Lowest energy at 1 flux quantum per cell in a rectangular lattice with plane group p2mg

A spinless charge in the infinite plane has H = (−i∇ − A)² + V, with

V = 0.3 C₁ − 0.3 C₂ − 0.1 C₃
C₁ = cos y
C₂ = sin x sin y
C₃ = cos 2x

The coordinates are the phases bᵢ·r of the cell's reciprocal basis, so ∇² = ∂x² + 1.5∂y², with energies in units of ħ²b₁²/2m. Reciprocal vectors G = (h, j) have integer entries, and |G|² = h² + 1.5j². Lengths are in units of 1/b₁. The field B = curl A is uniform, and B times the cell's area is 2π × 1. Bound the bottom E₀ of the spectrum.

Bounds are rounded outwards (lower ones down, upper ones up) unless marked ≈, and the factors exp(−X/2) and √(1 − exp(−X)) below are rounded up. Percentages come from the printed numbers.

The cell's area is 4π²/√1.5, so B ≈ 0.194924, and without V the Landau levels are (2n + 1)B. Term by term V ≥ −(0.3×1 + 0.3×1 + 0.1×1) = −0.7, and subdividing the cell proves V ≥ v = −0.401. Hence E₀ ≥ B + v ≥ −0.2061. By the diamagnetic inequality, E₀ is also at least its value with no field, which plane waves put above −0.0392. To mix the two, let K = (−i∇ − A)² ≥ B and write H = 0.6K + (0.4K + V). The bracket is at least the bottom of −0.4∇² + V, which plane waves put above −0.0888. So E₀ ≥ 0.6B − 0.0888 ≥ 0.0281, better than either.

Let P project on the lowest Landau level. It turns a wave exp(iG·r) into exp(−X/2) times a unitary, with X = |G|²/2B. These are the waves of V and V²:

wave | G² | sum of coefficients' sizes ≤ | X | exp(−X/2) ≤
C₁ | 1.5 | 1 | 3.848 | 0.147
C₂ | 2.5 | 1 | 6.41 | 0.041
C₃ | 4 | 1 | 10.3 | 0.006
C₄ = cos 2x cos y | 5.5 | 1 | 14.1 | 0.001
C₅ = cos 2y | 6 | 1 | 15.4 | 0.001
C₆ = sin x sin 2y | 7 | 1 | 18.0 | 0.001
C₇ = cos 2x cos 2y | 10 | 1 | 25.7 | 0.001
C₈ = sin 3x sin y | 10.5 | 1 | 26.9 | 0.001
C₉ = cos 4x | 16 | 1 | 41.0 | 0.001

So ‖PVP‖ ≤ 0.3×0.147 + 0.3×0.041 + 0.1×0.006 = 0.057. Each wave leaks out of the level with amplitude √(1 − exp(−X)), so the squared coupling to higher levels is at most (0.3×0.99 + 0.3×1 + 0.1×1)² ≤ 0.4859. It's also at most ‖PV²P‖, and
V² = 0.0725 − 0.03 C₂ − 0.0225 C₃ − 0.06 C₄ + 0.0225 C₅ − 0.09 C₆ + 0.0225 C₇ + 0.03 C₈ + 0.005 C₉
makes that at most 0.0725 + 0.03×0.041 + 0.0225×0.006 + 0.06×0.001 + 0.0225×0.001 + 0.09×0.001 + 0.0225×0.001 + 0.03×0.001 + 0.005×0.001 ≤ 0.0741. The two blocks of H are at least B − 0.057 ≥ 0.13792 and 3B + v ≥ 0.18377. The 2×2 matrix with that diagonal and squared coupling 0.0741 gives E₀ ≥ −0.1124, which is no improvement. From above, the level's Gaussian state damps each wave by exp(−X). Centred at (0, 1)π, where C₁ ≈ −1.00, C₂ ≈ 0 and C₃ ≈ 1.00, it gives E₀ ≤ 0.1886.

The unitaries for (1, 0) and (0, 1) commute up to exp(±2πi × 1), so they reduce to plain phases exp(iθ₁) and exp(iθ₂). Now let P keep N levels. At each θ, Ritz's method gives an upper bound. Any E < (2N + 1)B + v is a lower one if no eigenvalue falls below it on subtracting [PV²P − (PVP)²]/[(2N + 1)B + v − E] (Schur). The best state's energy is stationary in θ, so a grid of half-spacing δ misses it by at most ½Σ|V(G)|(|h| + |j|)²δ² ≈ 0.950δ², an allowance that the lower bounds include.

N | (2N + 1)B + v | E₀ ≥ | E₀ ≤ | width/(B − E₀) | allowance for θ | time
1 | 0.18 | −0.1021 | 0.1501 | 292% | 0.0032 | 1.6 s
2 | 0.57 | 0.0193 | 0.1501 | 152% | 0.0032 | 1.3 s
4 | 1.35 | 0.0870 | 0.1278 | 47% | 0.0032 | 1.2 s
8 | 2.91 | 0.1035 | 0.1127 | 11% | 0.0032 | 1.2 s
32 | 12.27 | 0.1053 | 0.1086 | 3.8% | 0.0032 | 1.9 s

So 0.1053 ≤ E₀ ≤ 0.1086, and the lattice lowers the energy by between 0.0863 and 0.0897. The table's percentages take B − E₀ as 0.0863. At other fields:

flux quanta | B | E₀ | B − E₀
0 | 0 | [−0.0392, −0.0391] | [0.0391, 0.0392]
1 | 0.194924 | [0.1053, 0.1086] | [0.0863, 0.0897]
2 | 0.38985 | [0.2340, 0.2342] | [0.1556, 0.1559]